Randomly cut springs in a harmonic sawtooth chain: the zero-point energy

Atoms of mass 1 on the infinite sawtooth chain (a base chain of A sites, with a tip B joined to both ends of each base bond) have one displacement x each. An A site (1/2 of all) has 2 tip bonds and 2 base bonds, and a B site has 2 tip bonds. A bond costs ½K(x_i − x_j)², with K = 1 (tip) and 2 (base), and each site has a tether x². Independently, with probability 1/2, each bond is removed.
Bound the quantum ground-state energy per atom, e, with ħ = 1.

Bounds and ranges, including those in percent, are rounded outwards (lower ends down, upper ends up). Gaps and other percentages come from the printed bounds.

Let ξ = 1 or 0 be the factor on a bond's stiffness, so that ξ_k = ⟨ξᵏ⟩ = 1/2 for every k ≥ 1. With D the force-constant matrix in mass-weighted coordinates, e = ½ tr √D per atom. This is 1.182409 to 1.182410 if every ξ = 1, and 0.707106 to 0.707107 if every ξ = 0. It is jointly concave in the ξ's and, as a trace norm, jointly convex in their square roots. By Jensen's inequality, the uniform crystal with ξ = 1/2 gives e ≤ 0.982, and that with ξ = 1/4 = ⟨√ξ⟩² gives e ≥ 0.858. Raising one ξ lowers D^(−1/2), and with it the slope of e in any other, so e is also concave in the probability. Two pure domains thus give e ≥ 1/2 × 1.182409 + 1/2 × 0.707106 ≥ 0.944.

At most μ₀ = 1 mode per atom can have ω > 0. The moments μ_k = tr Dᵏ per atom are sums over closed walks on the springs. Staying on one has the weight K(1/m_i + 1/m_j), and stepping to another at the same atom ±K/m (a tether is a spring with one end fixed). Using one bond j times brings a factor ξ_j:
μ₁ = 2 + 4ξ₁ = 4
μ₂ = 4 + 16ξ₁ + 12ξ₂ + 14ξ₁² = 43/2
μ₃ = 8 + 48ξ₁ + 72ξ₂ + 84ξ₁² + 40ξ₃ + 132ξ₁ξ₂ + 30ξ₁³ = 583/4
μ₄ = 16 + 128ξ₁ + 288ξ₂ + 336ξ₁² + 320ξ₃ + 1056ξ₁ξ₂ + 240ξ₁³ + 144ξ₄ + 608ξ₁ξ₃ + 306ξ₂² + 644ξ₁²ξ₂ = 1143

Now 2e sums ω over the modes, and μ_k sums ω²ᵏ. By Hölder's inequality, e ≤ ½√(μ₀μ₁) ≤ 1.0000 and e ≥ ½√(μ₁³/μ₂) ≥ 0.8626. Polynomials that are nonnegative for ω ≥ 0 and have no odd power beyond ω, summed over the modes, do better:
(ω − 1.5)²(ω − 3)²(ω² + 9ω + 24.75) = ω⁶ − 27ω⁴ + 379.6875ω² − 820.125ω + 501.1875 ≥ 0, so 1640.25e ≤ 501.1875μ₀ + 379.6875μ₁ − 27μ₂ + μ₃, or e ≤ 0.9665.
ω(ω − 2)²(ω − 3)²(31ω³ + 310ω² + 1111ω + 1500) = 31ω⁸ − 842ω⁶ + 8623ω⁴ − 50004ω² + 54000ω ≥ 0, so 108000e ≥ 50004μ₁ − 8623μ₂ + 842μ₃ − 31μ₄, or e ≥ 0.9436.

Such polynomials with n double roots need the moments up to μ_2n, and the best roots are Gauss nodes. The moments are exact, from an expansion in the fluctuations of ξ with the listed number of terms.
n | μ_2n/μ_(2n−1) | terms | e ≥ | e ≤ | gap/upper bound | seconds from n − 1 to n
2 | 7.84 | 117 | 0.9481 | 0.9655 | 1.8% | 0.003
3 | 9.01 | 573 | 0.96080 | 0.96329 | 0.26% | 0.005
4 | 9.57 | 2430 | 0.96273 | 0.96309 | 0.037% | 0.01
5 | 9.90 | 9620 | 0.963013 | 0.963065 | 0.0054% | 0.04
6 | 10.1 | 36620 | 0.963055 | 0.963063 | 0.00083% | 0.2
In all, 0.963055 ≤ e ≤ 0.963063.

The random mixture lies 1.936% to 1.938% above two pure domains. At other probabilities, with n = 8:
probability | μ₁ | μ₂ | e ≥ | e ≤ | excess over domains
0.1 | 5.6 | 40.54 | 1.141143 | 1.141144 | 0.551% to 0.553%
0.25 | 5 | 32.875 | 1.076901 | 1.076902 | 1.252% to 1.253%
0.75 | 3 | 11.875 | 0.840005 | 0.840006 | 1.703% to 1.705%
0.9 | 2.4 | 6.94 | 0.761471 | 0.761472 | 0.905% to 0.906%